Relaxation rate of a birth–death process with stimulated and spontaneous emission

A count n = 0, 1, 2, … rises by one at rate b(n) = 0.1n(n − 1) + 3(n + 1) (pairwise autocatalysis + stimulated and spontaneous emission) and falls by one at rate d(n) = n(n − 1) + min(n, 5) (pairwise competition + service). Bound the generator's gap Δ, with no cut-off on n.

Bounds are rounded outwards (lower ones down, upper ones up), and the constant B in Hardy's inequality is rounded up. Percentages come from the printed bounds.

For any observable f, the differences f(n+1) − f(n) decay under a tridiagonal matrix whose row n is −d(n), a(n) = b(n) + d(n+1), −b(n+1). Constants drop out, so its lowest level is Δ. A positive trial vector with successive ratios v(n) gives Chen's Barta-type bound Δ ≥ inf κ(n), κ = a(n) − d(n)/v(n−1) − b(n+1)v(n).
With v = 1, κ = 1.8n − 3 for n ≥ 5, and runs −2, −0.2, 1.6, 3.4, 5.2, 6, …. Its least value is at n = 0, and gives no bound.

From π(n+1)/π(n) = b(n)/d(n+1), the equilibrium π runs 0.046, 0.139, 0.208, 0.213, 0.167, 0.109, 0.062, 0.032, 0.015, 0.0062, 0.0024, …, with median 3. Hardy's inequality gives Δ ≥ 1/(4B), where B is the largest product of a tail's probability and the resistance Σ1/(πb) between it and the median. From the unrounded π, the largest on each side are 0.04624 × 8.933 for n ≤ 0 and 0.2268 × 0.7417 for n ≥ 5. So Δ ≥ 1/(4 × 0.414) ≥ 0.603.

To force κ ≥ x, take p(n) = b(n+1)v(n) from the pivots p(n) = a(n) − x − b(n)d(n)/p(n−1):
n | b | d | a | p at x = 2.28, rounded down | at 2.29, up
0 | 3 | 0 | 4 | 1.72 | 1.71
1 | 6 | 1 | 10 | 4.23 | 4.21
2 | 9.2 | 4 | 18.2 | 7.22 | 7.17
3 | 12.6 | 9 | 28.6 | 10.6 | 10.5
4 | 16.2 | 16 | 41.2 | 14.4 | 14.3
5 | 20 | 25 | 55 | 17.9 | 17.8
6 | 24 | 35 | 71 | 21.7 | 21.6
7 | 28.2 | 47 | 89.2 | 25.8 | 25.6
8 | 32.6 | 61 | 109.6 | 30.2 | 29.7
9 | 37.2 | 77 | 132.2 | 35 | 33.5
10 | 42 | 95 | 157 | 40.7 | 35.7
11 | 47 | 115 | 184 | 48.9 | 30.4
12 | 52.2 | 137 | 213.2 | 64.6 | −24.3
13 | 57.6 | 161 | 244.6 | – | –
As p(12) ≥ b(13), continue with v = 1. Then κ(13 + j) − 2.28 ≥ 1.8j + 18.12 ≥ 0, so Δ ≥ 2.28. The pivot −24.3 shows that a finite block has a level at or below 2.29, so Δ ≤ 2.29.

The same two tests, with x optimized:
pivots kept | tail v | Δ ≥ | Δ ≤ | width over the best upper bound | seconds
2 | 1 | none | 3.13 | – | 0.03
4 | 1 | 1.56 | 2.57 | 44% | 0.03
6 | 1 | 2.185 | 2.370 | 8.1% | 0.03
9 | 1 | 2.2805 | 2.2923 | 0.52% | 0.03
11 | 1 | 2.28400 | 2.2855 | 0.066% | 0.03
13 | 1 | 2.28434 | 2.28449 | 0.0066% | 0.03
15 | 1 | 2.28436 | 2.28439 | 0.0013% | 0.03

So 2.28436 ≤ Δ ≤ 2.28439, a width of 0.0013% of the upper bound. Hardy reaches 26% of that bound. The test function n has ⟨b⟩/Var n ≈ 13.7/3.61, about 1.66 times that bound (uncertified).